Choosing moments to bound the energy of a seven-site cluster with 11 bonds in the Hubbard model

The seven sites have one orbital each, and the 11 bonds are 1–2–3–4–5–6, 1–5, 1–7, 2–4, 2–5, 2–6 and 4–6. The Hamiltonian is H = −t Σ hᵢⱼ + U Σ nᵢ↑nᵢ↓, where hᵢⱼ = Σσ (c†ᵢσ cⱼσ + h.c.) hops along a bond. Here t = 1 and U = 8, so energies are in units of t.

E₀ is the lowest energy of this finite lattice model with eight electrons. Which of 12 families of constraints raise a lower bound on it most?

Bounds are rounded outwards (lower ones down, upper ones up). Unless stated otherwise, gaps and percentages come from the printed numbers.

The one-electron levels are −3.615, −1.100, −0.331, 0.481, 1, 1.660 and 1.904, so eight free electrons close a shell below a gap of 0.519, at a total of −9.13. With the interaction, the best determinant found, with Sᶻ = 1, gives E₀ ≤ 3.926, and a Lanczos vector of spin 1 over 1225 determinants gives E₀ ≤ 3.395. Their difference, 0.531, serves as the correlation energy.

A ground state makes the matrix ⟨A†B⟩ positive semidefinite for A, B in any list of operators, and has ⟨A†(Σnᵢ − 8)⟩ = 0, so the least ⟨H⟩ under these conditions is a lower bound. The first list has 1, cᵢσ, nᵢ, nᵢ↑nᵢ↓, cᵢ↑cᵢ↓, the spins Sᵢ and their adjoints. Averaging over spin rotations leaves 161 unknown moments, and the bound is −1.017. No state has the optimal moments found. They make site 2 empty, single and double with probabilities p₀ = 0.000, p₁ = 1.000 and p₂ = 0.000, for which Cauchy–Schwarz limits √(⟨h₁₂⟩² + ⟨h₂₃⟩² + ⟨h₂₄⟩² + ⟨h₂₅⟩² + ⟨h₂₆⟩²) to √(8p₁)(√p₀ + √p₂) = 0.00, yet they have √(1.056² + 1.216² + 0.369² + 0.888² + 0.178²) = 1.88.

At site 1 the equations of motion are
  [c₁↑, H] = −c₂↑ − c₅↑ − c₇↑ + 8n₁↓c₁↑,
  [n₁↓c₁↑, H] = 8n₁↓c₁↑ − (n₁↓c₂↑ − S⁻₁c₂↓ + c†₂↓c₁↑c₁↓) − (n₁↓c₅↑ − S⁻₁c₅↓ + c†₅↓c₁↑c₁↓) − (n₁↓c₇↑ − S⁻₁c₇↓ + c†₇↓c₁↑c₁↓).
They suggest some of these 12 candidates, each taken together with adjoints, spin-rotated images and i ↔ j:
- Hubbard operators: nᵢ↓cᵢ↑ on the 7 sites
- bond hops: c†ᵢσ cⱼσ′ on the 11 bonds
- bond pairs: cᵢσ cⱼσ′ on the 11 bonds
- spin-dressed electrons: Sᶻᵢcⱼ↑ + S⁻ᵢcⱼ↓ on the 11 bonds
- charge-dressed electrons: nᵢcⱼ↑ on the 11 bonds
- pair-dressed holes: c†ⱼ↓cᵢ↑cᵢ↓ on the 11 bonds
- assisted hops: Σσ (nᵢ,−σ − ½)c†ᵢσ cⱼσ on the 11 bonds
- distant hops: c†ᵢσ cₖσ′ on the 7 pairs i, k two bonds apart
- distant pairs: cᵢσ cₖσ′ on the 7 pairs i, k two bonds apart
- two-site density matrices: ρ ⪰ 0 on the 11 bonds
- three-site density matrices: ρ ⪰ 0 on the 17 connected triples
- stationarity conditions: ⟨[H, A†B]⟩ = 0, true of any eigenstate, for A and B of the form cᵢ↑ or nᵢ↓cᵢ↑

Each round tries every candidate left. The table gives the share of the remaining gap that it closes, and the best is kept. A row ends when its family is kept. We stop after six rounds. Figures for sets whose bounds aren't printed use unrounded values.

candidate | round 1 | round 2 | round 3 | round 4 | round 5 | round 6
Hubbard operators | 69% | 49%
bond hops | 69% | 37% | 7% | 0.2% | 0.2% | 0.4%
bond pairs | 38% | 31% | 7% | 1% | <0.1% | 0%
spin-dressed electrons | 0% | 36% | 50%
charge-dressed electrons | 30% | 7% | 8% | 11% | 16%
pair-dressed holes | 35% | 12% | 11% | 15%
assisted hops | 50% | 16% | 10% | 3% | 3% | 2%
distant hops | 10% | 0.1% | 0% | 0% | 0% | 0.1%
distant pairs | 7% | 0% | 0% | 0% | 0% | 0%
two-site density matrices | 39% | 0% | 0% | 0% | 0% | 0%
three-site density matrices | 76%
stationarity conditions | 0% | 9% | 11% | 6% | 5% | 9%

round | added | moments | largest block | seconds for the kept set | E₀ ≥ | gap/correlation energy
1 | three-site density matrices | 1371 | 14 | 2.8 | 2.317 | 203%
2 | Hubbard operators | 1380 | 14 | 2.9 | 2.849 | 103%
3 | spin-dressed electrons | 1544 | 36 | 2.5 | 3.123 | 51%
4 | pair-dressed holes | 1888 | 58 | 4.1 | 3.163 | 44%
5 | charge-dressed electrons | 2398 | 80 | 9.0 | 3.200 | 37%
6 | stationarity conditions | 2398 | 80 | 9.1 | 3.217 | 34%

The spin-dressed electrons work together with the three-site density matrices: they raise the bound by under 0.001 in round 1, but by 0.388 in round 2. Once the three-site density matrices are in, the gain from bond hops falls from 3.057 to 0.399. Leaving one family out of the final set multiplies its gap by 1.34 (three-site density matrices), 2.4 (Hubbard operators), 2.2 (spin-dressed electrons), 1.29 (pair-dressed holes), 1.24 (charge-dressed electrons) and 1.10 (stationarity conditions).

Here are some uncertified moments of the optima found, beside the trial state's.

moment | round 1 | round 2 | round 6 | trial state
⟨n₁⟩ | 1.149 | 1.136 | 1.129 | 1.098
⟨n₂⟩ | 1.145 | 1.171 | 1.169 | 1.171
⟨n₃⟩ | 1.165 | 1.141 | 1.109 | 1.103
⟨n₄⟩ | 1.144 | 1.160 | 1.175 | 1.179
⟨n₅⟩ | 1.155 | 1.180 | 1.200 | 1.209
⟨n₁↑n₁↓⟩ | 0.192 | 0.175 | 0.162 | 0.133
⟨n₂↑n₂↓⟩ | 0.182 | 0.203 | 0.203 | 0.203
⟨n₃↑n₃↓⟩ | 0.183 | 0.156 | 0.126 | 0.119
⟨n₄↑n₄↓⟩ | 0.170 | 0.181 | 0.195 | 0.200
⟨n₅↑n₅↓⟩ | 0.180 | 0.199 | 0.219 | 0.227
⟨h₁₂⟩ | 0.729 | 0.683 | 0.589 | 0.508
⟨h₁₅⟩ | 0.743 | 0.672 | 0.605 | 0.530
⟨h₁₇⟩ | 0.981 | 0.841 | 0.772 | 0.803
⟨h₂₃⟩ | 0.688 | 0.685 | 0.653 | 0.597
⟨h₂₄⟩ | 0.388 | 0.406 | 0.383 | 0.392
⟨S₁·S₂⟩ | −0.151 | −0.142 | −0.145 | −0.137
⟨S₁·S₅⟩ | −0.152 | −0.116 | −0.112 | −0.111
⟨S₁·S₇⟩ | −0.492 | −0.500 | −0.445 | −0.492
⟨S₂·S₃⟩ | −0.158 | −0.206 | −0.265 | −0.264

The mean occupations per one-electron orbital, each rounded on its own, are:

level | round 1 | round 2 | round 6 | trial state
−3.615 | 1.946 | 1.925 | 1.903 | 1.899
−1.100 | 1.784 | 1.698 | 1.616 | 1.569
−0.331 | 1.522 | 1.552 | 1.509 | 1.506
0.481 | 1.304 | 1.032 | 1.017 | 0.990
1.000 | 1.069 | 0.936 | 0.983 | 1.000
1.660 | 0.318 | 0.488 | 0.517 | 0.538
1.904 | 0.058 | 0.369 | 0.454 | 0.498

With the multipliers checked in interval arithmetic, the families kept give 3.217 ≤ E₀ ≤ 3.395. For other values of U, here is the bracket with the first list and Hubbard operators, and the share of it that one more family closes.

U | −8 | −2 | 1 | 2 | 4 | 16
E₀ ≤ | −34.993 | −14.604 | −6.789 | −4.748 | −1.605 | 12.000
E₀ ≥ | −35.890 | −14.909 | −6.997 | −5.343 | −2.603 | 10.429
bond hops | 22% | 30% | 45% | 28% | 24% | 18%
bond pairs | 0% | 0% | 0% | 0% | 0% | 0%
spin-dressed electrons | 21% | 50% | 75% | 63% | 66% | 75%
charge-dressed electrons | 68% | 59% | 33% | 20% | 23% | 48%
pair-dressed holes | 31% | 31% | 24% | 11% | 8% | 3%
assisted hops | 28% | 5% | 0.2% | 9% | 19% | 56%
distant hops | 0% | 0% | 0% | 0% | 0% | 0%
distant pairs | 0% | 0% | 0% | 0% | 0% | 0%
two-site density matrices | 20% | 6% | 12% | 14% | 21% | 57%
three-site density matrices | 64% | 48% | 50% | 44% | 49% | 71%
stationarity conditions | 2% | 3% | 4% | 2% | 2% | 1%